Bose–Hubbard model on the Lieb lattice at filling 1/2

Each site of the infinite Lieb lattice (A sites at the corners of squares and B sites on their edges) holds any number of bosons, n = b†b. An A site (1/3 of all) has 4 neighbours, and a B site has 2 neighbours.
H = −Σ_⟨ij⟩ K_ij + Σ u_i, with K_ij = b_i†b_j + h.c. and u = n(n − 1).
Bound e, the lowest energy per site at mean density ⟨n⟩ = 1/2.

Bounds and percentage ranges are rounded outwards (lower ends down, upper ends up). Gaps and other percentages come from the printed numbers.

Anderson's bound writes H as a sum of overlapping cluster Hamiltonians h, each at least its lowest level. A chemical potential handles the density: replacing u by v = u + 2n shifts e by 1. Each h conserves N = Σ n, so small N can be diagonalized (levels at or near the minimum are rounded down, to certified floors). For the tail of large N, h is bounded by a sum of one-site floors, since ±K_ij ≤ n_i + n_j.
A bond, from A to B, has h = −K₁₂ + ¼v₁ + ½v₂. On |0, 2⟩, |1, 1⟩, |2, 0⟩ it is [3, −√2, 0; −√2, 3/2, −√2; 0, −√2, 3/2]. For N = 0…3 the lowest levels are 0, −0.2808, −0.254, 0.09. For whole n the floor is 0.25n² − 0.75n ≥ 0.6n − 1.8 on A and 0.5n² − 0.5n ≥ 0.6n − 0.6 on B, so h ≥ 0.6N − 2.4, which is at least 0 from N = 4 on. So e ≥ −1 + 4/3 × (−0.2808) ≥ −1.375.

For the star of bonds around an A site, let h be u + 2.02n at the centre, plus the mean of 2u + 4.04n − 4K over its 4 neighbours. For N = 0…7 the lowest levels are 0, −0.548, −0.796, −0.797, −0.571, −0.125, 0.543, 1.432. For whole n the floor is n² − 2.98n ≥ 0.9n − 3.76 on the centre and 0.5n² − 0.49n ≥ 0.9n − 0.89 on each of 4 tips, so h ≥ 0.9N − 7.32, which is at least −0.12 from N = 8 on. The stars add up to H with u replaced by u + 2.02n, so e ≥ −1.01 + 1/3 × (−0.797) ≥ −1.276.

Trial states bound e from above. The best Gutzwiller product of one-site states that was found has probabilities P(0), P(1), … ≈ 0.451, 0.425, 0.111, 0.012, 0.001, <0.001, … with |⟨b⟩| = 0.81 on A, and 0.638, 0.319, 0.041, 0.002, <0.001, … with |⟨b⟩| = 0.63 on B. From its unrounded amplitudes, on-site energy 0.164 and hopping −1.366 give e ≤ −1.202. Products of clusters of 2 and 1 sites, holding 1/4 of the bonds, give −1.205. Those of 4 sites, holding 9/16 of the bonds, give −1.211.

In the table, a cluster's bonds first have equal weights within a class, each with its share of its ends. Then each u, n and bond gets its own weight. The chemical potential is optimized for every entry. Sectors up to the listed N (lower for a row's smaller clusters) are certified one by one, on symmetric states, which hold the lowest level by Perron–Frobenius. A double star is a bond and every bond that touches it. An asterisk means that the tail's floor is reached, so a higher N could do better. Gaps from the reweighted bounds to −1.211 are relative to T = 1.36, the size of the hopping energy in the cluster product.
clusters | sites | N ≤ | states in the largest sector | e ≥ (equal) | e ≥ (reweighted) | gap | seconds
bonds | 2 | 24 | 25 | −1.372 | −1.372 | 12% | 0.07
stars | 5, 3 | 10 | 94 | −1.290 | −1.276 | 4.8% | 0.2
double stars | 6 | 15 | 3771 | −1.270 | −1.266* | 4.0% | 2

For the double stars, leaving the weights of n, of u or of the bonds unoptimized gives −1.267, −1.269 or −1.268. With all weights free, also making equivalent sites agree on every P(n) up to n = 4 adds nothing visible. Thus −1.266 ≤ e ≤ −1.211, and the Gutzwiller bound is too high by 0.66% to 4.8% of T.

With the hopping scaled by s, using reweighted double stars:
s | e ≥ | Gutzwiller e ≤ | its largest |⟨b⟩|
1/4 | −0.264 | −0.228 | 0.70
1/2 | −0.585 (limited by the tail) | −0.534 | 0.77
3/4 | −0.922 (limited by the tail) | −0.863 | 0.80
5/4 | −1.613 (limited by the tail) | −1.545 | 0.82
3/2 | −1.962 (limited by the tail) | −1.891 | 0.83
2 | −2.663 (limited by the tail) | −2.588 | 0.84
As e is concave in s, the true hopping energy at s = 1 is at least (−2.663 + 1.211)/1 = −1.452 and at most (−1.211 + 0.264)/0.75 < −1.262.